¹²C in the p3/2–p1/2 shell model with pairing and quadrupole forces, spin 0

¹²C is modelled as four protons and four neutrons outside an inert ⁴He core, in the finite basis of the orbits 0p3/2 and 0p1/2 at ε = 0 and 3 MeV. They interact only through isovector pairing of time-reversed states, with G = 1.5 MeV (so that a J = 0 pair in one orbit gains (j + ½)G), and the force −1.5 MeV·(r₁r₂/b²)² P₂(cos θ₁₂) between distinct nucleons, for oscillator orbitals of length b. Bound E, the lowest of the 9 levels with spin I = 0.

After allowing for any numerical error, bounds are rounded outwards (lower ones down, upper ones up). Gaps come from the printed numbers.

Diagonal elements of the interaction V, in MeV:
p3/2–p3/2, J = 0…3: −4.88, −0.38, 1.13, −0.38
p3/2–p1/2, J = 1, 2: −1.88, −0.38 (T = 0) and 1.88, 0.38 (T = 1)
p1/2–p1/2, J = 0, 1: −1.50, 0
Between J = 0 pairs in p3/2, p1/2, V ≈ [−4.88, −4.77; −4.77, −1.50].

Average over all determinants of protons (p3/2)⁴, neutrons (p3/2)⁴. Pair counts times means of the unrounded V, isospin 0 then 1, are 10·(−0.375) + 18·0.125 for p3/2–p3/2. With Σε = 0, this centroid, taken without regard to spin, is −1.50.

H is the sum over 28 pairs of V + (ε₁ + ε₂)/7, whose lowest eigenvalues, with their (J, T), are at least −7.980 (0, 1), −3.474 (1, 0), −0.376 (3, 0) and −0.109 (2, 1). So E ≥ 28·(−7.980) ≥ −223.44. By Yang's bound one pair state holds at most 8·6/(2·12) = 2 pairs, so filling the multiplets gives E ≥ 6·(−7.980) + 6·(−3.474) + 14·(−0.376) + 2·(−0.109) ≥ −74.21.

Minimizing ⟨H⟩ over two-body density matrices that obey necessary conditions gives a lower bound. Coupled to good angular momentum, the matrix has 15 entries, with ⟨I²⟩ = 0. D, Q and G require ⟨O†O⟩ ≥ 0 for O = aa, a†a† and a†a, and T1 and T2 require ⟨O†O + OO†⟩ ≥ 0 for a†a†a† and a†a†a, in blocks labelled by the rank and isospin of O. Where a row's optimum clearly violates a block not yet imposed, one is named.
conditions | blocks, largest size | E ≥ | gap | violated eigenvalue | time
D | 6, 3 | −128.961 | 1066% | G(1, 0): −3.4 | 20 ms
DQ | 12, 3 | −23.791 | 104% | G(1, 0): −0.89 | 20 ms
DG | 14, 4 | −14.025 | 15% | Q(1, 1): −0.0043 | 20 ms
DQG | 20, 4 | −13.981 | 14% | T2(3/2, 1/2): −0.053 | 30 ms
+T1 | 27, 5 | −13.946 | 14% | T2(3/2, 1/2): −0.052 | 30 ms
+T2 | 36, 17 | −12.463 | 0.28% | – | 70 ms
From above, diagonalization (51 states, 20 ms) gives −12.432. So −12.463 ≤ E ≤ −12.432 MeV, with the lower bound from the +T2 row, whose own certificate isn't printed. Gaps to that upper bound are shares of 10.932 MeV, the trial state's gain below the centroid.

In the trial state, the DQG certificate's squares make up its gap of 1.549 MeV (G 57%, Q 43%). Of its 8 G blocks, these matter most. Listed, from unrounded values, are the lowest eigenvalue at the DQ optimum, the MeV lost if the block is dropped, its squares' value in the trial state, and the main transitions in its leading square (where that is well determined).
block | eigenvalue | loss | value | transitions
(1, 0) | −0.89 | 2.9 | 0.32 | –
(2, 0) | −0.40 | 1.5 | 0.40 | 64% p1/2→p3/2, 36% p3/2→p1/2
(3, 0) | −0.14 | 0.078 | 0.16 | 100% p3/2→p3/2
(0, 1) | 0.02 | 0.051 | <0.001 | 67% p3/2→p3/2, 33% p1/2→p1/2

The orbits' occupations (uncertified), and the number of pairs in the fullest J = 0 isotriplet:
optimum | p3/2 | p1/2 | pairs
DQ | 5.78 | 2.22 | 5.17
DQG | 6.02 | 1.98 | 3.31
+T1 | 6.01 | 1.99 | 3.31
+T2 | 6.20 | 1.80 | 3.11
diagonalization | 6.20 | 1.80 | 3.11

The lowest level of each of these spins, with the same H, has these two lower bounds and upper bound:
I | DQG | +T2 | E ≤
0 | −13.99 | −12.47 | −12.43
2 | −9.68 | −6.75 | −5.40
4 | 6.07 | 8.04 | 8.06
Above the I = 0 level, I = 2 lies at 5.68 to 7.07 and I = 4 lies at 20.47 to 20.53 MeV.